How much charge puts PN²¹⁺'s 1sσ level at −200?

An electron in ℝ³ has H = −½Δ − λ(15/r_A + 7/r_B) in atomic units, with A and B fixed 0.25 apart. 1sσ is the lowest level with axial angular momentum 0. We enclose the coupling λ at which its energy is −200.

Bounds are rounded outwards (lower ones down, upper ones up), and the denominator ⟨P·WP⟩ is rounded down. Gaps come from the printed bounds.

Put ξ = (r_A+r_B)/0.25, η = (r_B−r_A)/0.25 and ψ = e^(−2.5ξ)P(ξ,η). Times 2r_Ar_B, the equation becomes LP = λWP, with W = 5.5ξ + 2η ≥ 3.5 and
LP = −(ξ²−1)(P_ξξ − 5P_ξ) − 2ξ(P_ξ − 2.5P) − (1−η²)(P_ηη − 6.25P) + 2ηP_η.
L is symmetric for the weight e^(−5ξ), under which ξ and η are independent, with ⟨ξ⟩ = 6/5, ⟨ξ²⟩ = 37/25, ⟨ξ³⟩ = 236/125, ⟨ξ⁴⟩ = 1569/625, ⟨η²⟩ = 1/3, ⟨η⁴⟩ = 1/5, ⟨η⁶⟩ = 1/7, ⟨η⁸⟩ = 1/9, ⟨η¹⁰⟩ = 1/11 and ⟨η¹²⟩ = 1/13.

λ is the lowest eigenvalue of this problem, and Temple's bound needs a floor ρ under the second. The values of 1/λ are the eigenvalues of the attraction relative to −½Δ + 200. For one charge Z they are (1/20)Z times 1 (once), 1/2, 1/3, …, from hydrogen's levels at m = 0. By Weyl's inequality, the sum's second is at most A's second plus B's first. So 1/λ₂ ≤ (3/4)(1/2) + (7/20)(1), and ρ = 40/29 will do. Adding the two top ones already gives λ ≥ 10/11.

L acts as
L(1) = 6.25 + 5ξ − 6.25η²,
L(η) = 8.25η + 5ξη − 6.25η³,
L(η²) = −2 + 12.25η² + 5ξη² − 6.25η⁴,
L(η³) = −6η + 18.25η³ + 5ξη³ − 6.25η⁵,
L(ξη⁴) = −12ξη² − 5η⁴ + 24.25ξη⁴ + 10ξ²η⁴ − 6.25ξη⁶,
so P = 3 + 5η + 6η² + 5η³ + 2ξη⁴ has LP = 6.75 + 15ξ + 11.25η + 25ξη + 54.75η² + 6ξη² + 60η³ + 25ξη³ − 47.5η⁴ + 48.5ξη⁴ − 31.25η⁵ + 20ξ²η⁴ − 12.5ξη⁶ and WP = 16.5ξ + 6η + 27.5ξη + 10η² + 33ξη² + 12η³ + 27.5ξη³ + 10η⁴ + 11ξ²η⁴ + 4ξη⁵.
Then ⟨P·LP⟩/⟨P·WP⟩ ≈ 568.678/468.084, the mean, is between 1.2149 and 1.215, so λ ≤ 1.215. The residual f = LP − 1.21WP is
6.75 − 4.965ξ + 3.99η − 8.275ξη + 42.65η² − 33.93ξη² + 45.48η³ − 8.275ξη³ − 59.6η⁴ + 48.5ξη⁴ − 31.25η⁵ + 6.69ξ²η⁴ − 4.84ξη⁵ − 12.5ξη⁶.
Averaged over η, f² is about 219.49 − 359.98ξ + 169.30ξ² − 21.242ξ³ + 4.9729ξ⁴, and its exact coefficients give ⟨f²⟩ ≤ 10.5. The variance is at most ⟨f²/W⟩/⟨P·WP⟩, and W ≥ 3.5 puts that under 10.5/(3.5×468.084) ≤ 0.00641. Temple's bound, mean − variance/(ρ − mean), is λ ≥ 1.2149 − 0.00641/(40/29 − 1.215) ≥ 1.175.

Goerisch's device recovers what W ≥ 3.5 wastes: for any polynomial w, ⟨f²/W⟩ ≤ 2⟨fw⟩ − ⟨Ww²⟩ + ⟨(f−Ww)²⟩/3.5. From 3.00 at w = 0, the best w of degrees (0,1) in ξ and η gives 2.82 (λ ≥ 1.1782), (1,2) gives 2.12 (λ ≥ 1.1873), (1,4) gives 1.68 (λ ≥ 1.1930), (2,6) gives 1.40 (λ ≥ 1.1966) and (4,8) gives 1.40 (λ ≥ 1.1966).

At w = 0, dropping any term but the 3 from 3 + 5η + 6η² + 5η³ + 2ξη⁴ leaves [0.06, 1.30] without 5η, [0.07, 1.28] without 6η², [0.61, 1.26] without 5η³ and [1.05, 1.23] without 2ξη⁴.

Lehmann's method maximizes Temple's bound over all P of given degrees in ξ and η, still with ρ = 40/29. The small w has the same degrees as P, and the large w, which the gap refers to, one more in ξ and two more in η. Each row raises whichever degree turns out to help more.
degrees | λ ≥ (small w) | λ ≥ (large w) | λ ≤ | gap/λ | time
(0,0) | none | none | 1.541 | – | 1 ms
(0,1) | none | none | 1.332 | – | 2 ms
(0,2) | 0.777 | 0.976 | 1.237 | 22% | 3 ms
(0,3) | 1.116 | 1.161 | 1.217 | 4.6% | 4 ms
(0,4) | 1.182 | 1.199 | 1.215 | 1.3% | 5 ms
(1,4) | 1.2043 | 1.2080 | 1.2132 | 0.43% | 20 ms
(1,5) | 1.21206 | 1.21250 | 1.21300 | 0.041% | 20 ms
(1,6) | 1.21266 | 1.21285 | 1.21299 | 0.012% | 30 ms
(2,6) | 1.212936 | 1.212955 | 1.212978 | 0.0019% | 70 ms

By scaling, charges 15 and 7 at the distance 0.25λ have the energy (−200)/λ². By the virial theorem, distance times energy falls as they part, so PN²¹⁺ at 0.25 has 1sσ above (−200)/1.212955 ≥ −164.9.